Lehmann's bounds on two ¹Σg⁺ levels of BHe₂⁷⁺ (line, R = 0.8 bohr)

Two electrons move in the continuum around fixed nuclei: He(1), B and He(2) lie on a line in that order, with spacing R, where R = 0.8. In atomic units Ĥ = h₁ + h₂ + 1/r₁₂, with h = −∇²/2 − 2/r_He(1) − 5/r_B − 2/r_He(2). Energies omit the nuclear repulsion, 2·10/0.8 + 4/1.6 = 27.5. The point group is D∞h, of whose rotations about the z axis only multiples of 45° are used to sort the states. In the sector ¹Σg⁺ (totally symmetric), the levels are E₀ ≤ E₁ ≤ …, with each multiplet counted once. Enclose the lowest few together.

Energy bounds are rounded outwards (lower ones and ρ down, upper ones up), and certified gaps are rounded up. The height above E₀ and its percentage come from the printed bounds.

The states of h below −2.01 are counted by the eigenvalues above 1 of its Birman–Schwinger kernel. Expanding that in 1950 Sturmians, with a bound on the rest, shows that eigenvalue number 31 is at most 0.953, so there are only 30: 6×σg + 4×σu + 4×πu + 2×πg + 2×δg + δu + φu. Gaussian orbitals |i⟩ approximate those, and σu + 3×σg + 2×πu + πg + δg more, marked °, allow for correlation. Bounds on their residuals prove h ≥ Σ eᵢ|i⟩⟨i| − 2.01(1 − P), where P projects on all 42. These are the main ones used below, with their radius about the centre of charge, their mean inverse distance from each kind of centre (which shows where they sit) and their e:

orbital | √⟨r²⟩ | ⟨1/r_He(1)⟩ | ⟨1/r_B⟩ | e
1σg | 0.348 | 1.26 | 4.99 | −17.521
2σg | 0.980 | 1.55 | 1.64 | −7.767
3σg | 1.2 | 1.04 | 1.05 | −5.016
4σg | 2.0 | 0.68 | 0.82 | −3.621
5σg | 2.4 | 0.56 | 0.54 | −2.660
6σg | 3.3 | 0.41 | 0.49 | −2.134
7σg° | 1.5 | 1.62 | 1.27 | −0.810

Without repulsion a configuration has its bare energy, the sum of its e. A state with an electron outside P is only known to lie above −17.521 − 2.01 = −19.531, a ceiling on every bound from these orbitals. Bazley's projection restores part of the repulsion: by Cauchy–Schwarz, 1/r₁₂ is at least the operator that is (Q r₁₂ Q)⁻¹ on a set Q of configurations and 0 elsewhere, so that replacement lowers every level.

Alone in Q, a configuration is lifted by 1/⟨r₁₂⟩, which is less than its true ⟨1/r₁₂⟩, while the others stay at their bare energies. The lowest few are:

sector | configuration | bare | ⟨r₁₂⟩ | bare + 1/⟨r₁₂⟩ | ⟨1/r₁₂⟩
¹Σg⁺ | (1σg)² | −17.521 − 17.521 = −35.042 | 0.4391 | −32.76 | 3.11
¹Σg⁺ | 1σg 2σg | −17.521 − 7.767 = −25.288 | 0.9558 | −24.24 | 1.50
¹Σg⁺ | 1σg 3σg | −17.521 − 5.016 = −22.537 | 1.179 | −21.69 | 1.04
¹Σg⁺ | 1σg 4σg | −17.521 − 3.621 = −21.142 | 1.881 | −20.61 | 0.758
¹Σg⁺ | 1σg 5σg | −17.521 − 2.660 = −20.181 | 2.332 | −19.75 | 0.542
¹Σg⁺ | 1σg 6σg | −17.521 − 2.134 = −19.655 | 3.159 | −19.34 | 0.456
¹Σg⁺ | 1σg 7σg° | −17.521 − 0.810 = −18.331 | 1.259 | −17.54 | 1.25

That projection supplies a ρ ≤ Eₙ. Take the lowest n Ritz functions ψ of K correlated Gaussians, with upper bounds λ and residuals r = (Ĥ − λ)ψ. If their matrix of (Ĥ − x)(Ĥ − ρ) has k negative eigenvalues, then at least k levels lie between x and ρ, so Eₙ₋ₖ > x. That is Lehmann's bound. Even with half its kinetic energy, h is certified to stay above −32. So with T the electrons' kinetic energy and any s > 0, Ĥ + c ≥ (T + s)/2 for c = 64 + s/2. Dividing the product by Ĥ + c gives a weighted bound, in which (ρ + c)μ takes the place of ‖r‖² when x is near λ, for a certified μ ≥ 2⟨r|(T + s)⁻¹|r⟩. For comparison, "one by one" estimates the gap from applying that to single functions from the top down, each taking as its ρ the better of the result for the level above and Bazley's bound on it.

¹Σg⁺ has 9·10/2 (σg⊗σg) + 5·6/2 (σu⊗σu) + 6·7/2 (πu⊗πu) + 3·4/2 (πg⊗πg) + 3·4/2 (δg⊗δg) + 1·2/2 (δu⊗δu) + 1·2/2 (φu⊗φu) = 95 configurations. With Q made from the lowest orbitals:

orbitals | size of Q | E₀ ≥ | E₁ ≥ | E₂ ≥
1 | 1 | −32.765 | −25.288 | −22.537
2 | 2 | −32.757 | −25.288 | −22.537
3 | 4 | −32.657 | −24.151 | −22.537
5 | 5 | −32.648 | −24.147 | −22.537
8 | 9 | −32.639 | −24.145 | −21.675
12 | 16 | −32.612 | −24.099 | −21.671
18 | 29 | −32.605 | −24.098 | −21.643
30 | 49 | −32.591 | −24.082 | −21.642
36 | 69 | −32.559 | −24.073 | −21.604
42 | 95 | −32.341 | −23.931 | −21.587

Take n = 2, ρ = −21.587, s = 20 and c = 74. In brackets is each Ritz value's gap to its weighted lower bound, with both rounded outwards:

K | λ₀ | λ₁ | seconds
8 | −31.936 (1.558) | −23.651 (6.651) | 0.2
16 | −32.058 (0.251) | −23.793 (1.991) | 0.4
32 | −32.077 (0.034) | −23.835 (0.319) | 0.9
64 | −32.0801 (0.0039) | −23.841 (0.030) | 2.7
128 | −32.08038 (0.00024) | −23.8415 (0.0030) | 8.9
256 | −32.080395 (0.000039) | −23.84162 (0.00029) | 34

At K = 256, the certified gaps compare with the estimates from the matrix's diagonal alone:

level | ‖r‖²/(ρ − λ) | unweighted gap | μ(ρ + c)/(ρ − λ) | weighted gap | one by one
E₀ | 3.03/10.493395 ≈ 0.29 | 0.30 | 7.53×10⁻⁶·52.413/10.493395 ≈ 3.8×10⁻⁵ | 0.000039 | 4.6×10⁻⁵
E₁ | 2.73/2.25462 ≈ 1.2 | 1.3 | 1.17×10⁻⁵·52.413/2.25462 ≈ 0.00027 | 0.00029 | 0.00027

level | leading configurations (uncertified) | best enclosure | height above E₀
E₀ | (1σg)² 98% | [−32.080434, −32.080395] | —
E₁ | 1σg 2σg 97% | [−23.84191, −23.84162] | [8.238485, 8.238814] (±0.0020%)